Torsional levels of 2-nitropyrrole

Let φ be the O–N–C–N dihedral angle of 2-nitropyrrole (SMILES O=[N+]([O-])c1ccc[nH]1). In cm⁻¹, on 2π-periodic functions,

H = −F d²/dφ² + V, F = 0.74, V = 1904 − 1968 cos 2φ + 64 cos 4φ.

V was fitted to MP2/def2-TZVP energies along a relaxed scan (rms error 3 cm⁻¹), and F to the inverse reduced moment of inertia; the rounded numbers define H. Let E₀ < E₁ < … be the levels whose states are even in φ and have period π. Bound the ground level E₀ and the spacings above it, and find what they prove about the shape of 2-nitropyrrole. All claims are about this model, not about experiment.

Bounds, including derived ones, the tabulated min U and any figure marked "at least" or "at most", are rounded outwards (lower ones down, upper ones up). Percentages come from the printed numbers.

Between 0° and 90°, V peaks at 90° (3936.0). The well at 0° has V = 0.000 and V″ = 6848.00, so its harmonic quantum is √(2·0.74·6848.00) = 100.673 and its harmonic ground level 50.337.

For any S(φ), Barta's inequality with exp S gives E₀ ≥ min U, where U = V − 0.74(S″ + S′²). A cosine series S makes U a polynomial in cos 2φ, whose minimum is checked by Sturm's theorem.

S = 16.9 cos 2φ gives U ≈ 1481.297 − 1917.976 cos 2φ + 486.703 cos 4φ, with the minimum 49.810 at 5°.

S = 21.85587 cos 2φ − 1.22189 cos 4φ gives a U with the minima 50.22620 at 0° and 50.22635 at 8°.

S = 24.06315 cos 2φ − 2.1078474 cos 4φ + 0.1487514 cos 6φ gives a U with the minima 50.232692 at 4° and 50.232695 at 11°.

cosines in S | best min U found | distance to the upper bound 50.232854, relative to the zero-point energy 50.2 | time
1 | 49.81 | 0.84% | 80 ms
2 | 50.2261 | 0.013% | 100 ms
3 | 50.23269 | 0.00033% | 200 ms

Excited levels need another argument. Keep cos mφ for even m ≤ M. Within the omitted waves H ≥ 0.74m², and only the first 2 of them couple back, so a finite matrix bounds every level from below. That floor passes E₁ only from m ≈ √(250.3/0.74) = 18.4. The upper ends are Ritz values, and the results after this table use M = 50.

M | E₀ | E₁ | time
10 | [−397, 73] | [93, 551] | 6 ms
20 | [−156, 51] | [51, 265] | 7 ms
30 | [50.2319, 50.2331] | [229, 251] | 10 ms
40 | [50.232853, 50.232854] | [250.313774, 250.313791] | 10 ms
50 | [50.232853, 50.232854] | [250.313785, 250.313786] | 20 ms

In this table Barta's bound with 3 cosines is passed at M = 40. The lowest harmonic level, 50.337, is too high by at least 0.10.

With E₁ in [250.313785, 250.313786], the spacing E₁ − E₀ is 200.08 to 200.09. The same truncation works in the other sectors, where the bounds are subtracted before rounding. Among sin mφ with even m, the lowest level is 100.25 to 100.26 above E₀. Among cos mφ with odd m, the lowest level is at most 3×10⁻⁹ above E₀. Among sin mφ with odd m, the lowest level is 100.25 to 100.26 above E₀. E₀ is about 3885.8 below the lowest peak, at 90°.

Gaps and ratios use the printed bounds unless stated. Intermediate decimals and uncertified values are each rounded from full precision, but the harmonic levels use the printed ones.